Density-matrix bounds for the 2-chloroallyl radical (C₃H₄Cl) as it twists about C1–C2, (5e, 5o)

The model geometry is planar C2v, with these bond lengths in Å: C1–C2, C2–C3 1.39; C2–Cl 1.75; C1–H1, C3–H3 1.09; C1–H2, C3–H4 1.09. Angles: C3–C2–C1 125°, H1–C1–C2 120°, H2–C1–C2 122°. Dihedral: C3–C2–C1–H1 0°. From there the two halves turn rigidly about C1–C2, until the dihedral H1–C1–C2–Cl is θ = 180°, 160°, 140°, 125°, 110°, 100° and 90°. At each point H is the Coulomb Hamiltonian of 5 electrons in the 5 natural orbitals of a doublet CASSCF/6-31G solution, with 17 inner orbitals kept full. This finite model is defined by its integrals in double precision, and its lower bounds say nothing about the continuum.

Orbitals at 180° (main atomic weights):
1: σ(C1–C2); C1 2p 38%, C2 2p 35%
2: π(C–C); C2 2p 49%, C1 2p 29%
3: nonbonding π; C3 2p 57%, C1 2p 42%
4: π*(C–C); C2 2p 48%, C1 2p 29%
5: σ*(C1–C2); C1 2p 29%, C2 2s 24%, C2 2p 23%

E(θ) is H's lowest doublet eigenvalue, in millihartree (mEh) from −575.275 hartree. The correlation energy will mean its depth below Φ, the high-spin determinant of these orbitals with most weight in that state. How do the lower bounds hold up along this path, and what do they prove about its shape?

Energy bounds are rounded outwards (lower ones down, upper ones up). The gaps and percentages that follow come from the printed numbers.

⟨H⟩ is linear in the one- and two-electron density matrices (the moments), so its minimum under conditions that every state obeys is a lower bound, here certified in interval arithmetic. The minimizing moments are called the optimum. With annihilators a, occupations n = a†a and their total N, ⟨B†B⟩ ≥ 0 for any linear combination B of monomials aa (D), a†a† (Q) or a†a (G). For aaa (T1) or a†aa (T2), the three-electron terms cancel in ⟨B†B + BB†⟩ ≥ 0. With S_z = S = 1/2, the sum rules are ⟨X(N↑ − 3)⟩ = ⟨X(N↓ − 2)⟩ = ⟨XS₊⟩ = 0 for X = 1 or a†a.

Full CI gives the trial state Ψ, which is numerically exact, so the gaps below are the lower bounds' own slack.
θ | natural occupations | weight of Φ | correlation energy | E ≤
180° | 1.98 1.90 1.00 0.10 0.02 | 0.91 | 70.9 | −71.111
160° | 1.98 1.90 1.00 0.10 0.02 | 0.91 | 71.2 | −65.979
140° | 1.98 1.89 1.00 0.11 0.02 | 0.91 | 68.3 | −52.941
125° | 1.98 1.88 1.00 0.12 0.02 | 0.92 | 58.8 | −42.805
110° | 1.99 1.89 1.00 0.11 0.01 | 0.93 | 52.1 | −36.784
100° | 1.99 1.89 1.00 0.11 0.01 | 0.94 | 51.0 | −35.076
90° | 1.99 1.89 1.00 0.11 0.01 | 0.94 | 50.8 | −34.584

Lower bounds, with each gap as a share of the correlation energy:
θ | DQ | DQG | DQG+T1 | DQG+T1+T2
180° | −171.4 (141%) | −73.62 (3.5%) | −71.491 (0.54%) | −71.178 (0.094%)
160° | −163.2 (137%) | −68.55 (3.6%) | −66.336 (0.50%) | −66.043 (0.090%)
140° | −137.9 (124%) | −55.60 (3.9%) | −53.222 (0.41%) | −52.990 (0.072%)
125° | −109.1 (113%) | −45.33 (4.3%) | −43.001 (0.33%) | −42.831 (0.044%)
110° | −81.7 (86%) | −38.94 (4.1%) | −36.913 (0.25%) | −36.796 (0.023%)
100° | −70.9 (70%) | −36.998 (3.8%) | −35.183 (0.21%) | −35.084 (0.016%)
90° | −67.9 (66%) | −36.395 (3.6%) | −34.679 (0.19%) | −34.589 (0.0098%)
mean seconds | 0.08 | 0.1 | 0.3 | 1.4

Next is the DQG optimum, uncertified. An eigenvalue is the least value of a condition's mean square over B with coefficients of norm 1 (– if above −10⁻⁵).
θ | DQG gap | largest difference from Ψ's occupations | T1 eigenvalue | T2 eigenvalue | gap closed by T1
180° | 2.509 | 0.0055 | −0.0030 | −0.0046 | 85%
160° | 2.571 | 0.0055 | −0.0031 | −0.0047 | 86%
140° | 2.659 | 0.0052 | −0.0032 | −0.0050 | 89%
125° | 2.525 | 0.0048 | −0.0028 | −0.0040 | 92%
110° | 2.156 | 0.0033 | −0.0023 | −0.0035 | 94%
100° | 1.922 | 0.0022 | −0.0021 | −0.0033 | 94%
90° | 1.811 | 0.0019 | −0.0022 | −0.0034 | 95%

At 180°, Ψ has the leading weights |22100⟩ 0.913, |21110⟩ 0.053, |20120⟩ 0.019 (digits are occupations of that point's natural orbitals, in order). The DQG optimum violates T1, for example on orbitals 1 [σ(C1–C2)], 2 [π(C–C)] and 5 [σ*(C1–C2)]. Take B₁ = a₅↑a₂↓a₁↓ and B₂ = a₅↓a₂↑a₁↓ (braces are anticommutators).
rounded mean of | Ψ | DQG
{B₁†, B₁} = n₁↓n₂↓n₅↑ + (1−n₁↓)(1−n₂↓)(1−n₅↑) = 1 − n₁↓ − n₂↓ − n₅↑ + n₁↓n₂↓ + n₁↓n₅↑ + n₂↓n₅↑ | 0.0019 | 0.0012
{B₂†, B₂} = n₁↓n₂↑n₅↓ + (1−n₁↓)(1−n₂↑)(1−n₅↓) | 0.0010 | 0.0002
{B₁†, B₂} = [n₁↓ + (1−n₁↓)]a†₂↓a†₅↑a₅↓a₂↑ = a†₂↓a†₅↑a₅↓a₂↑ | 0.0011 | 0.0018
In the last column the cross term's size exceeds the Cauchy–Schwarz limit √(0.0012×0.0002) = 0.0005. For B = B₁ − B₂, ⟨B†B + BB†⟩ = 0.0012 + 0.0002 − 2×0.0018 = −0.0022, against 0.0007 in Ψ. Alone, this 2×2 block gives E ≥ −73.58, closing 1.6% of the gap.

That optimum also violates T2, for example on orbitals 1 [σ(C1–C2)], 4 [π*(C–C)] and 5 [σ*(C1–C2)]. Take B₁ = a†₄↑a₅↓a₁↑ and B₂ = a†₄↓a₅↓a₁↓.
rounded mean of | Ψ | DQG
{B₁†, B₁} = n₁↑(1−n₄↑)n₅↓ + (1−n₁↑)n₄↑(1−n₅↓) = n₄↑ − n₁↑n₄↑ + n₁↑n₅↓ − n₄↑n₅↓ | 0.0022 | 0.0011
{B₂†, B₂} = n₁↓(1−n₄↓)n₅↓ + (1−n₁↓)n₄↓(1−n₅↓) | 0.0013 | 0.0005
{B₁†, B₂} = −[n₅↓ + (1−n₅↓)]a†₁↑a†₄↓a₄↑a₁↓ = −a†₁↑a†₄↓a₄↑a₁↓ | −0.0012 | −0.0019
In the last column the cross term's size exceeds the Cauchy–Schwarz limit √(0.0011×0.0005) = 0.0007. For B = B₁ + B₂, ⟨B†B + BB†⟩ = 0.0011 + 0.0005 − 2×0.0019 = −0.0022, against 0.0011 in Ψ. Alone, this 2×2 block gives E ≥ −73.58, closing 1.6% of the gap.

At 140°, where the DQG gap is largest in mEh, Ψ has the leading weights |22100⟩ 0.905, |21110⟩ 0.056, |20120⟩ 0.025. The DQG optimum violates T2, for example on orbitals 1 [σ(C1–C2)], 3 [nonbonding] and 5 [σ*(C1–C2)]. Take B₁ = a†₃↓a₅↑a₃↑ and B₂ = a†₅↓a₅↑a₁↑.
rounded mean of | Ψ | DQG
{B₁†, B₁} = n₃↑(1−n₃↓)n₅↑ + (1−n₃↑)n₃↓(1−n₅↑) = n₃↓ − n₃↑n₃↓ + n₃↑n₅↑ − n₃↓n₅↑ | 0.0439 | 0.0444
{B₂†, B₂} = n₁↑n₅↑(1−n₅↓) + (1−n₁↑)(1−n₅↑)n₅↓ | 0.0017 | 0.0003
{B₁†, B₂} = −[n₅↑ + (1−n₅↑)]a†₃↑a†₅↓a₃↓a₁↑ = −a†₃↑a†₅↓a₃↓a₁↑ | 0.0063 | 0.0076
In the last column the cross term's size exceeds the Cauchy–Schwarz limit √(0.0444×0.0003) = 0.0036. For B = B₁ − 4B₂, ⟨B†B + BB†⟩ = 0.0444 + 16×0.0003 − 8×0.0076 = −0.0116, against 0.0207 in Ψ. Alone, this 2×2 block gives E ≥ −55.53, closing 2.6% of the gap.

That optimum also violates T1, for example on orbitals 1 [σ(C1–C2)], 2 [π(C–C)], 4 [π*(C–C)] and 5 [σ*(C1–C2)]. Take B₁ = a₄↓a₁↓a₁↑ and B₂ = a₅↓a₂↑a₁↓.
rounded mean of | Ψ | DQG
{B₁†, B₁} = n₁↑n₁↓n₄↓ + (1−n₁↑)(1−n₁↓)(1−n₄↓) = 1 − n₁↑ − n₁↓ − n₄↓ + n₁↑n₁↓ + n₁↑n₄↓ + n₁↓n₄↓ | 0.0395 | 0.0410
{B₂†, B₂} = n₁↓n₂↑n₅↓ + (1−n₁↓)(1−n₂↑)(1−n₅↓) | 0.0010 | 0.0000
{B₁†, B₂} = −[n₁↓ + (1−n₁↓)]a†₁↑a†₄↓a₅↓a₂↑ = −a†₁↑a†₄↓a₅↓a₂↑ | 0.0049 | 0.0058
In the last column B₂ has a mean square of about zero, which by Cauchy–Schwarz leaves no room for such a cross term. For B = B₁ − 5B₂, ⟨B†B + BB†⟩ = 0.0410 + 25×0.0000 − 10×0.0058 = −0.0170, against 0.0155 in Ψ. Alone, this 2×2 block gives E ≥ −55.58, closing 0.8% of the gap.

At 90°, Ψ has the leading weights |22100⟩ 0.937, |20120⟩ 0.055, |02102⟩ 0.0048. The DQG optimum violates T1, for example on orbitals 1 [σ(C1–C2)], 4 [π*(C2–C3)] and 5 [σ*(C1–C2)]. Take B₁ = a₅↑a₄↓a₄↑ and B₂ = a₅↑a₁↓a₁↑.
rounded mean of | Ψ | DQG
{B₁†, B₁} = n₄↑n₄↓n₅↑ + (1−n₄↑)(1−n₄↓)(1−n₅↑) = 1 − n₄↑ − n₄↓ − n₅↑ + n₄↑n₄↓ + n₄↑n₅↑ + n₄↓n₅↑ | 0.9372 | 0.9390
{B₂†, B₂} = n₁↑n₁↓n₅↑ + (1−n₁↑)(1−n₁↓)(1−n₅↑) | 0.0002 | −0.0001
{B₁†, B₂} = [n₅↑ + (1−n₅↑)]a†₄↑a†₄↓a₁↓a₁↑ = a†₄↑a†₄↓a₁↓a₁↑ | −0.0115 | −0.0249
The last column's −0.0001 for B₂ is already impossible, and the cross term makes it worse. For B = B₁ + 23B₂, ⟨B†B + BB†⟩ = 0.9390 − 529×0.0001 − 46×0.0249 = −0.2593, against 0.5140 in Ψ. Alone, this 2×2 block, the better of two tried, gives E ≥ −36.241, closing 8.5% of the gap.

One point's lower bound and another's upper bound enclose E(90°) − E(180°), which the trial energies put at 36.527.
conditions | at least | at most | width over that
DQG | −36.395 − (−71.111) = 34.716 | −34.584 − (−73.62) = 39.036 | 12%
DQG+T1 | −34.679 − (−71.111) = 36.432 | −34.584 − (−71.491) = 36.907 | 1.3%
DQG+T1+T2 | −34.589 − (−71.111) = 36.522 | −34.584 − (−71.178) = 36.594 | 0.20%
DQG proves that 180° is the lowest of these points in this orbital space, whereas DQ cannot rule out 160°, 140°, 125° or 110°.